Lowest level of a quantum-well structure with 100 meV barriers

In this cross-section the outer rectangles reach to infinity. The inner columns are 4, 5 and 5 nm wide, and the inner rows, from the top, 6, 6 and 8 nm high.

  1    2    3   [4]   5
 [6]  [7]   8   [9]  10
 11  [12] [13] [14]  15
 16  [17] [18] [19] [20]
 21   22   23   24   25

Brackets mark the well material, with V = 0 and effective mass m = 0.06. Elsewhere V = 100 meV and m = 0.067. Bound the lowest level E of −∇·c∇ + V in the plane, where c = (38.1/m) meV·nm², and its binding energy below the continuum of the quantum wells. Then bound the probabilities of some well-occupied rectangles.

Bounds, including those on the binding energy and probabilities, are rounded outwards (lower ones down, upper ones up). Gaps, binding energies and the probabilities' ranges come from the printed bounds.

In meV and nm, c = 635.0 in the well and 568.7 outside. Motion along any one column or row costs at least that line's one-dimensional lowest level ε.

line | well widths | ε ≥
column 1, 6, 11, 16, 21 | 6 nm | 45.4
column 2, 7, 12, 17, 22 | 20 nm | 9.7
column 3, 8, 13, 18, 23 | 14 nm | 16.5
column 4, 9, 14, 19, 24 | unbounded | 0
column 5, 10, 15, 20, 25 | 8 nm | 33.8
row 1, 2, 3, 4, 5 | 5 nm | 53.3
row 6, 7, 8, 9, 10 | unbounded and 5 nm | 0
row 11, 12, 13, 14, 15 | 14 nm | 16.5
row 16, 17, 18, 19, 20 | unbounded | 0
row 21, 22, 23, 24, 25 | no well | 100

The outermost lines put the continuum's edge between 33.8493 and 33.8494. With ε as the potential along the other axis, and the smaller c throughout, the adiabatic bound is E ≥ 19.0 by columns and 15.0 by rows. Hard walls around a 14×14 nm rectangle give E ≤ 635.0×π²/98 ≤ 64.0, too high to show binding.

Hersch's method gives each shared border its own number p, and adds p∫ψ² over that border to the energy on one side and −p∫ψ² on the other, which changes nothing in total. Each rectangle then separates into intervals with these Robin coefficients at their ends (c∂ψ/∂n + pψ = 0), and E is at least the lowest rectangle's level. The table gives each interval's two coefficients and its ground state, with rounded constants and coordinates measured within the rectangle, and adds up the exact levels, each rounded down.

rectangle | x ends: ground state | y ends: ground state | level ≥
1 | (open, −30): exp(0.0528x) | (−202, open): exp(−0.355y) | 100 − 1.6 − 71.8 = 26.6
2 | (30, 46): cos(0.178x − 0.29) | (−228, open): exp(−0.401y) | 100 + 18.0 − 91.5 = 26.5
3 | (−46, −135): cosh(0.289x − 0.29) | (−122, open): exp(−0.215y) | 100 − 47.6 − 26.2 = 26.2
4 | (135, 175): cos(0.283x − 0.64) | (−125, open): exp(−0.197y) | 50.9 − 24.7 = 26.2
5 | (−175, open): exp(−0.308x) | (−106, open): exp(−0.186y) | 100 − 53.9 − 19.8 = 26.3
6 | (open, −69): exp(0.109x) | (68, 202): cos(0.230y − 0.44) | −7.5 + 33.6 = 26.1
7 | (69, 56): cos(0.215x − 0.47) | (−81, 228): sinh(0.0704(6−y) + 0.20) | 29.2 − 3.2 = 26.0
8 | (−56, −77): cosh(0.229x − 0.46) | (−157, 122): cosh(0.279(6−y) + 1.0) | 100 − 29.7 − 44.2 = 26.1
9 | (77, 201): cos(0.262x − 0.43) | (−108, 125): sinh(0.166(6−y) + 1.2) | 43.7 − 17.6 = 26.1
10 | (−201, open): exp(−0.353x) | (−58, 106): sinh(0.0651(6−y) + 0.36) | 100 − 71.1 − 2.5 = 26.4
11 | (open, −182): exp(0.320x) | (−6, −68): cosh(0.164y − 0.064) | 100 − 58.3 − 15.4 = 26.3
12 | (182, −48): sin(0.155x + 0.50) | (1, 81): cos(0.131y − 0.012) | 15.3 + 10.8 = 26.1
13 | (48, 7): cos(0.126x − 0.54) | (−4, 157): sin(0.160(6−y) + 0.57) | 10.0 + 16.1 = 26.1
14 | (−7, 140): cos(0.170x + 0.065) | (−24, 108): sin(0.111(6−y) + 0.58) | 18.3 + 7.7 = 26.0
15 | (−140, open): exp(−0.246x) | (−144, 58): cosh(0.263(6−y) + 0.41) | 100 − 34.5 − 39.4 = 26.1
16 | (open, −220): exp(0.387x) | (148, 6): sin(0.143y + 0.50) | 100 − 85.2 + 11.6 = 26.4
17 | (220, −63): sin(0.143x + 0.39) | (212, −1): sin(0.144y + 0.41) | 13.0 + 13.1 = 26.1
18 | (63, 5): cos(0.137x − 0.63) | (217, 4): sin(0.150y + 0.41) | 11.9 + 14.2 = 26.1
19 | (−5, 55): cos(0.115x + 0.068) | (214, 24): sin(0.167y + 0.46) | 8.4 + 17.6 = 26.0
20 | (−55, open): exp(−0.0866x) | (202, 144): cos(0.221y − 0.96) | −4.8 + 30.8 = 26.0
21 | (open, −141): exp(0.248x) | (open, −148): exp(0.260y) | 100 − 35.0 − 38.6 = 26.4
22 | (141, −58): sin(0.0967x + 0.37) | (open, −212): exp(0.373y) | 100 + 5.3 − 79.1 = 26.2
23 | (58, −4): cos(0.125x − 0.68) | (open, −217): exp(0.382y) | 100 + 8.9 − 82.9 = 26.0
24 | (4, 33): cos(0.110x − 0.064) | (open, −214): exp(0.376y) | 100 + 6.8 − 80.6 = 26.2
25 | (−33, open): exp(−0.0580x) | (open, −202): exp(0.355y) | 100 − 2.0 − 71.8 = 26.2

Hence E ≥ 26.0, set by rectangles 7, 14, 19, 20 and 23. Subdividing tightens this. Each row below uses the optimal p on its grid for the lower bound, and Rayleigh–Ritz with piecewise biquadratic functions for the upper one. Those end in exponential tails.

parts per inner side | per open side | numbers p | lower | upper | gap/binding | time
1 | 1 | 40 | 26.16 | 28.14 | 28% | 10 ms
2 | 2 | 180 | 26.53 | 27.02 | 6.8% | 30 ms
4 | 4 | 760 | 26.654 | 26.710 | 0.78% | 80 ms
8 | 8 | 3120 | 26.682 | 26.694 | 0.17% | 0.4 s
16 | 17 | 13284 | 26.6901 | 26.6927 | 0.036% | 1.8 s

It binds by 7.1566 to 7.1593 meV (the table divides by the first), where the adiabatic bound allows 14.9 and the certificate 7.9.

Add a potential ±v where the ground state has probability P. As a trial state it gives E(±v) ≤ E ± vP, so with E ≤ 26.6927, Hersch's lower bounds on E(+v) and E(−v) confine P.

place | v | E(+v) ≥ | E(−v) ≥ | proved range of P | best trial state
18 | 2 | 27.0423 | 26.3101 | 17.4% to 19.2% | 18.3%
19 | 2 | 27.0279 | 26.3251 | 16.7% to 18.4% | 17.6%
13 | 2 | 26.9555 | 26.4006 | 13.1% to 14.7% | 13.9%
20 | 1 | 26.8065 | 26.5492 | 11.3% to 14.4% | 12.8%
the barrier | 2 | 26.8685 | 26.4926 | 8.7% to 10.1% | 9.4%